Quantum bond vibrations in a C₁₆H₁₂ skeleton with two five-membered rings and one six-membered ring

In a Su–Schrieffer–Heeger model without Coulomb terms, 16 π electrons in all, each of spin ½, move on 16 carbon atoms, bonded along 1–2–3–4–5–6–7–8–9–10–11–6, 3–16–15–5, 9–14–13–12–10. The one-electron matrix h has −t on each of the 18 bonds, and each t is the coordinate of its own untruncated oscillator, with the potential (t − 1)²/κ and the quantum ω. In units of an unstrained bond's hopping, κ = 0.4 and ω = 0.1. Enclose the ground energy E, counted from the free oscillators' zero-point energy.

Bounds are rounded outwards (lower ones down, upper ones up), and both terms of a bond's energy are rounded so as to lower it. The tables' gaps come from the printed numbers.

At t = 1, det(x + h) = x¹⁶ − 18x¹⁴ + 128x¹² − 4x¹¹ − 462x¹⁰ + 44x⁹ + 907x⁸ − 168x⁷ − 959x⁶ + 280x⁵ + 496x⁴ − 208x³ − 87x² + 56x − 7. The occupied Hückel levels are −2.413, −2.193, −1.694, −1.280, −1.144, −0.812, −0.565, −0.429, which before rounding give −21.058. A Lewis structure that doubles 1–2, 3–4, 5–6, 7–8, 9–14, 10–11, 12–13, 15–16, at t = 1.4, gives E ≤ −8·2.4 = −19.2.

At any geometry the electrons' energy is at least −tr|X|, with X = h − μ, and tr|X| ≤ tr(A + XA⁻¹X)/2 for every matrix A > 0. That is quadratic in the t's, so H lies above a set of softened harmonic oscillators. For μ = 0 and a diagonal A, each atom adds −A/2. A bond gains −ct², with c the mean of 1/A on its two atoms, and its ground energy is −c/(1 − κc) + (ω/2)(√(1 − κc) − 1).
A = 1.9, as in McClelland's bound, gives E ≥ −16·0.95 − 18(0.6667 + 0.0056) = −27.3014. Better, take A = 1.4 on the one atom with one bond, 1.8 on the ten atoms with two bonds and 2.2 on the five atoms with three bonds:
one bond of type 1–2: c = 40/63, 1 − κc = 47/63, energy −0.8511 − 0.0069
four bonds of type 2–2: c = 5/9, 1 − κc = 7/9, energy −0.7143 − 0.006
eleven bonds of type 2–3: c = 50/99, 1 − κc = 79/99, energy −0.633 − 0.0054
two bonds of type 3–3: c = 5/11, 1 − κc = 9/11, energy −0.5556 − 0.0048
So E ≥ −(1·1.4 + 10·1.8 + 5·2.2)/2 − 1·0.858 − 4·0.7203 − 11·0.6384 − 2·0.5604 = −27.0824.

From above, relaxing the bonds to t = 1 + κp, with p the bond order, moves the levels to −2.95, −2.69, −2.08, −1.62, −1.45, −1.04, −0.76, −0.56, at an elastic cost of 2.621. From the unrounded levels, that determinant gives E ≤ −23.651, and mixing in states with one phonon and one electron–hole pair gives E ≤ −23.697 (20 ms). The unrounded levels' HOMO–LUMO gap goes from 0.219 to 0.362. The tables give upper minus lower bound relative to the upper bound's gain over Hückel, here 2.639. The choice A = |X|, with μ at the Fermi level, makes the inequality exact at one geometry. At the relaxed one its diagonal is 1.22, 1.70, 1.86, 1.48, 1.84, 1.92, 1.61, 1.62, 1.90, 1.92, 1.55, 1.48, 1.63, 1.46, 1.55, 1.54. The first two rows are worked above, and each later bound is a separate certificate with a full matrix A.
A | E ≥ | gap
a number | −27.3014 | 137%
by number of bonds | −27.0824 | 128%
|X| with every t ≈ 1.23 | no bound: the oscillators are unstable | undefined
|X| at the relaxed geometry | −23.959 | 9.9%
optimized (10 ms) | −23.917 | 8.3%

At the relaxed geometry the comparison potential touches the true one and is convex, so for classical nuclei that geometry is the global minimum (to 10⁻⁶ in energy). The optimized A leaves frequencies of 0.50 to 0.89 times ω. Against the determinant it loses 0.266, 10% of that in the potential's minimum and 90% in zero-point energy, while the phonon admixture gains 0.046. Uncertified:
bonds | Hückel p | relaxed t | mean t in the lower bound
1–2 | 0.87 | 1.36 | 1.35
2–3 | 0.45 | 1.16 | 1.17
3–4 | 0.65 | 1.28 | 1.26
3–16 | 0.47 | 1.17 | 1.18
4–5 | 0.56 | 1.21 | 1.22
5–6 | 0.51 | 1.22 | 1.20
5–15 | 0.48 | 1.18 | 1.18
6–7 | 0.58 | 1.22 | 1.22
6–11 | 0.47 | 1.18 | 1.20
7–8 | 0.70 | 1.30 | 1.28
8–9 | 0.55 | 1.21 | 1.22
9–10 | 0.49 | 1.18 | 1.19
9–14 | 0.56 | 1.25 | 1.22
10–11 | 0.69 | 1.29 | 1.27
10–12 | 0.42 | 1.15 | 1.17
12–13 | 0.73 | 1.31 | 1.29
13–14 | 0.58 | 1.21 | 1.23
15–16 | 0.77 | 1.32 | 1.31

one change | range of relaxed t | E ≥, relaxed A | E ≥, optimized A | E ≤ | gap
ω = 0.03 | as above | −23.744 | −23.739 | −23.666 | 2.8%
ω = 0.3 | as above | −24.573 | −24.343 | −23.771 | 21%
ω = 0.5 | as above | −25.187 | −24.710 | −23.830 | 32%
ω = 1 | as above | −26.721 | −25.506 | −23.943 | 54%
κ = 0.1 | 1.04 to 1.09 | −21.787 | −21.782 | −21.716 | 10%
κ = 0.2 | 1.08 to 1.18 | −22.512 | −22.498 | −22.374 | 9.4%
κ = 0.3 | 1.11 to 1.27 | −23.235 | −23.209 | −23.035 | 8.8%
κ = 1.2 | 1.39 to 2.13 | unstable | −29.620 | −29.123 | 6.2%
κ = 1.5 | 1.45 to 2.43 | unstable | −31.802 | −31.226 | 5.7%